Order of two Bloch levels at Y in an orthorhombic lattice with space group Pnma

A particle in the infinite continuum has H = −∇² + V, with

V = 1.5 C₁ + 1.5 C₂ + 0.8 C₃
C₁ = cos x cos z
C₂ = sin x sin y cos z
C₃ = sin x sin 2z

The coordinates are the phases bᵢ·r of the cell's reciprocal basis, so ∇² = ∂x² + 1.5∂y² + 0.5∂z², with energies in units of ħ²b₁²/2m. Reciprocal vectors G = (h, j, l) have integer entries, and |G|² = h² + 1.5j² + 0.5l².

At Bloch vector k = (0, 1/2, 0), sector A is even under (x, y, z) → (−x, −y, −z) and (x + π, y, −z + π). Sector B is even under (x + π, −y + π, −z + π), and odd under (x, −y + π, z). Bound their lowest levels, E_A and E_B, and Δ = E_B − E_A.

Bounds are rounded outwards (lower ones down, upper ones up). Percentages and bounds on Δ come from the printed numbers.

Term by term V ≥ −(1.5×1 + 1.5×1 + 0.8×1) = −3.8, and subdividing the cell proves V ≥ v = −2.4.

Sector A has symmetrized waves of kinetic energy 0.375, 0.875, 1.875, …, of which 20 are needed.

function | kinetic energy t | mean square
f₁ = cos(y/2) | 0.375 | 1/2
f₂ = sin(y/2) sin z | 0.875 | 1/4
f₃ = cos(x + y/2) cos z | 1.875 | 1/4
f₄ = cos(x − y/2) cos z | 1.875 | 1/4
f₅ = cos(y/2) cos 2z | 2.375 | 1/4
f₆ = sin(x + y/2) sin 2z | 3.375 | 1/4
f₇ = sin(x − y/2) sin 2z | 3.375 | 1/4
f₈ = cos(3y/2) | 3.375 | 1/2
f₉ = cos(2x + y/2) | 4.375 | 1/2
f₁₀ = cos(2x − y/2) | 4.375 | 1/2
f₁₁ = sin(2x − y/2) sin z | 4.875 | 1/4
f₁₂ = cos(x + 3y/2) cos z | 4.875 | 1/4
f₁₃ = cos(x − 3y/2) cos z | 4.875 | 1/4
f₁₄ = sin(y/2) sin 3z | 4.875 | 1/4
f₁₅ = cos(3y/2) cos 2z | 5.375 | 1/4
f₁₆ = cos(2x + y/2) cos 2z | 6.375 | 1/4
f₁₇ = cos(2x − y/2) cos 2z | 6.375 | 1/4
f₁₈ = cos(2x − 3y/2) | 7.375 | 1/2
f₁₉ = sin(2x − y/2) sin 3z | 8.875 | 1/4
f₂₀ = cos(2x − 3y/2) cos 2z | 9.375 | 1/4

C₁f₁ = (1/2) f₃ + (1/2) f₄
C₂f₁ = −(1/4) f₃ + (1/4) f₄ − (1/4) f₁₂ + (1/4) f₁₃
C₃f₁ = (1/2) f₆ + (1/2) f₇
Vf₁ = 0.375 f₃ + 1.125 f₄ + 0.4 f₆ + 0.4 f₇ − 0.375 f₁₂ + 0.375 f₁₃
C₁f₄ = (1/4) f₁ + (1/4) f₅ + (1/4) f₁₀ + (1/4) f₁₇
C₂f₄ = (1/8) f₁ + (1/8) f₅ − (1/8) f₈ − (1/8) f₉ − (1/8) f₁₅ − (1/8) f₁₆ + (1/8) f₁₈ + (1/8) f₂₀
C₃f₄ = (1/4) f₂ + (1/4) f₁₁ + (1/4) f₁₄ + (1/4) f₁₉
Vf₄ = 0.5625 f₁ + 0.2 f₂ + 0.5625 f₅ − 0.1875 f₈ − 0.1875 f₉ + 0.375 f₁₀ + 0.2 f₁₁ + 0.2 f₁₄ − 0.1875 f₁₅ − 0.1875 f₁₆ + 0.375 f₁₇ + 0.1875 f₁₈ + 0.2 f₁₉ + 0.1875 f₂₀

So f₁ has energy θ = 0.375, and squared couplings (after normalization) w₃ = 0.375²/2 = 0.0703125, w₄ = 1.125²/2 = 0.6328125, w₆ = 0.4²/2 = 0.08, w₇ = 0.4²/2 = 0.08, w₁₂ = 0.375²/2 = 0.0703125 and w₁₃ = 0.375²/2 = 0.0703125. Orthogonal to f₁ and f₄, H ≥ t + v ≥ 0.875 − 2.4 = −1.525. So E = −1.55 is a lower bound if the Schur complement of H − E on f₁ and f₄ is nonnegative. Each other function lowers that by at most the product of its couplings over t + v − E, which leaves 1/2 × [[a, b], [b, c]], with
a = 1.925 − 0.0703125/1.025 − 0.16/2.525 − 0.140625/4.025 ≥ 1.758
c = 1.7125 − 0.02/0.025 − (81/512)/1.525 − (9/256)/2.525 − (45/256)/3.525 − 0.04/4.025 − (9/512)/4.525 − (45/512)/5.525 − (9/256)/6.525 − 0.02/8.025 − (9/512)/8.525 ≥ 0.705
b = 0.5625
As a > 0 and ac ≥ b², E_A ≥ −1.55. From above, f₁ + u f₄ has energy (0.375 + 1.125 u + 0.9375 u²)/(1 + 0.5 u²), and u = −0.61 gives E_A ≤ 0.04.

Sector B starts at t = 0.875, 1.375, 1.375, …, of which 19 are needed.

function | t | mean square
g₁ = cos(y/2) cos z − sin(y/2) cos z | 0.875 | 1/2
g₂ = cos(x + y/2) + sin(x − y/2) | 1.375 | 1
g₃ = sin(x + y/2) − cos(x − y/2) | 1.375 | 1
g₄ = sin(x + y/2) sin z − cos(x − y/2) sin z | 1.875 | 1/2
g₅ = cos(x + y/2) sin z + sin(x − y/2) sin z | 1.875 | 1/2
g₆ = cos(y/2) sin 2z − sin(y/2) sin 2z | 2.375 | 1/2
g₇ = cos(x + y/2) cos 2z + sin(x − y/2) cos 2z | 3.375 | 1/2
g₈ = sin(x + y/2) cos 2z − cos(x − y/2) cos 2z | 3.375 | 1/2
g₉ = cos(3y/2) cos z + sin(3y/2) cos z | 3.875 | 1/2
g₁₀ = cos(x + 3y/2) − sin(x − 3y/2) | 4.375 | 1
g₁₁ = sin(x + 3y/2) + cos(x − 3y/2) | 4.375 | 1
g₁₂ = cos(2x + y/2) cos z + sin(2x − y/2) cos z | 4.875 | 1/2
g₁₃ = sin(2x + y/2) cos z − cos(2x − y/2) cos z | 4.875 | 1/2
g₁₄ = sin(x + y/2) sin 3z − cos(x − y/2) sin 3z | 5.875 | 1/2
g₁₅ = cos(x + y/2) sin 3z + sin(x − y/2) sin 3z | 5.875 | 1/2
g₁₆ = cos(2x + y/2) sin 2z + sin(2x − y/2) sin 2z | 6.375 | 1/2
g₁₇ = cos(x + 3y/2) cos 2z − sin(x − 3y/2) cos 2z | 6.375 | 1/2
g₁₈ = sin(x + 3y/2) cos 2z + cos(x − 3y/2) cos 2z | 6.375 | 1/2
g₁₉ = sin(2x + 3y/2) cos z + cos(2x − 3y/2) cos z | 7.875 | 1/2

C₁g₁ = (1/4) g₂ − (1/4) g₃ + (1/4) g₇ − (1/4) g₈
C₂g₁ = −(1/8) g₂ − (1/8) g₃ − (1/8) g₇ − (1/8) g₈ − (1/8) g₁₀ + (1/8) g₁₁ − (1/8) g₁₇ + (1/8) g₁₈
C₃g₁ = (1/4) g₄ + (1/4) g₅ + (1/4) g₁₄ + (1/4) g₁₅
Vg₁ = 0.1875 g₂ − 0.5625 g₃ + 0.2 g₄ + 0.2 g₅ + 0.1875 g₇ − 0.5625 g₈ − 0.1875 g₁₀ + 0.1875 g₁₁ + 0.2 g₁₄ + 0.2 g₁₅ − 0.1875 g₁₇ + 0.1875 g₁₈
C₁g₃ = −(1/2) g₁ + (1/2) g₁₃
C₂g₃ = −(1/4) g₁ + (1/4) g₉ + (1/4) g₁₂ − (1/4) g₁₉
C₃g₃ = (1/2) g₆ − (1/2) g₁₆
Vg₃ = −1.125 g₁ + 0.4 g₆ + 0.375 g₉ + 0.375 g₁₂ + 0.75 g₁₃ − 0.4 g₁₆ − 0.375 g₁₉

Here θ = 0.875, and w₂ = 0.1875²×2 = 0.0703125, w₃ = 0.5625²×2 = 0.6328125, w₄ = 0.2² = 0.04, w₅ = 0.2² = 0.04, w₇ = 0.1875² = 9/256, w₈ = 0.5625² = 81/256, w₁₀ = 0.1875²×2 = 0.0703125, w₁₁ = 0.1875²×2 = 0.0703125, w₁₄ = 0.2² = 0.04, w₁₅ = 0.2² = 0.04, w₁₇ = 0.1875² = 9/256 and w₁₈ = 0.1875² = 9/256. Keeping g₁ and g₃, with E = −1.09 below 1.375 − 2.4:
a = 1.965 − 0.0703125/0.065 − 0.08/0.565 − 0.3515625/2.065 − 0.140625/3.065 − 0.08/4.565 − 0.0703125/5.065 ≥ 0.494
c = 4.93 − 0.16/1.065 − 0.140625/2.565 − 0.703125/3.565 − 0.16/5.065 − 0.140625/6.565 ≥ 4.474
b = −1.125
As a > 0 and ac ≥ b², E_B ≥ −1.09. From above, g₁ + u g₃ has energy (0.875 − 2.25 u + 2.75 u²)/(1 + 2 u²), and u = 0.52 gives E_B ≤ 0.30.

So far −1.13 ≤ Δ ≤ 1.85, which leaves the order open. Now let P project on a sector's n functions of least kinetic energy, listed above or not. Ritz's upper bound ignores the rest. Schur's lower bound keeps the couplings to them, but lowers V to −2.4 among them. Aronszajn's lowers W = V + 2.4 ≥ 0 to WP(PWP)⁻¹PW, and also bounds the second level, which Temple's inequality needs.

sector | n | Ritz (upper) | Schur | Aronszajn | Temple | (upper − best lower)/splitting | time
A | 1 | 0.38 | −1.53 | −1.53 | no bound | 1070% | 6 ms
A | 4 | 0.00 | −0.43 | −0.32 | −4.28 | 179% | 4 ms
A | 9 | −0.073 | −0.181 | −0.167 | −0.508 | 53% | 6 ms
A | 23 | −0.123 | −0.135 | −0.134 | −0.210 | 6.2% | 7 ms
A | 55 | −0.13166 | −0.13190 | −0.13189 | −0.13507 | 0.13% | 14 ms
A | 124 | −0.1318535 | −0.1318552 | −0.1318552 | −0.1318966 | 0.00095% | 43 ms
B | 1 | 0.88 | −1.39 | −1.10 | no bound | 1110% | 4 ms
B | 3 | 0.26 | −0.63 | −0.57 | no bound | 465% | 5 ms
B | 8 | 0.14 | −0.03 | −0.01 | −0.48 | 84% | 6 ms
B | 19 | 0.072 | 0.034 | 0.037 | −0.099 | 20% | 6 ms
B | 42 | 0.0475 | 0.0463 | 0.0464 | 0.0365 | 0.62% | 11 ms
B | 97 | 0.0465891 | 0.0465819 | 0.0465821 | 0.0464577 | 0.0039% | 28 ms
B | 214 | 0.04658278 | 0.04658276 | 0.04658276 | 0.04658238 | 1.1×10⁻⁵% | 0.1 s

Hence 0.17843626 ≤ Δ ≤ 0.17843798, and A is lower. Among all the levels at this k (uncertified), E_A is shared by bands 1 and 2 and E_B is shared by bands 3 and 4.

First-order perturbation theory gives Δ = 0.5. Second order gives 0.375 − 0.703125/1.5 − 0.16/3 − 0.140625/4.5 ≈ −0.178 for A, which is provably too low, by about 26% of |Δ|. For B it gives 0.875 − 0.703125/0.5 − 0.08/1 − 0.3515625/2.5 − 0.140625/3.5 − 0.08/5 − 0.0703125/5.5 ≈ −0.821, which is provably too low, by about 486% of |Δ|.

Against E_A ≈ −0.1319, at n = 9 the Ritz value, −0.0733, is 0.0586 too high and the Schur bound, −0.1807, is 0.0488 too low. The omitted part of the state has mean kinetic energy 5.2 and mean potential −0.3 (uncertified), where the bound assumes −2.4. Giving every omitted function the least of their kinetic energies, 4.375, makes the Schur bound −0.2179, which multiplies its error by 1.8. Using the floor −3.8 instead makes the Schur bound −0.3011, which multiplies its error by 3.5.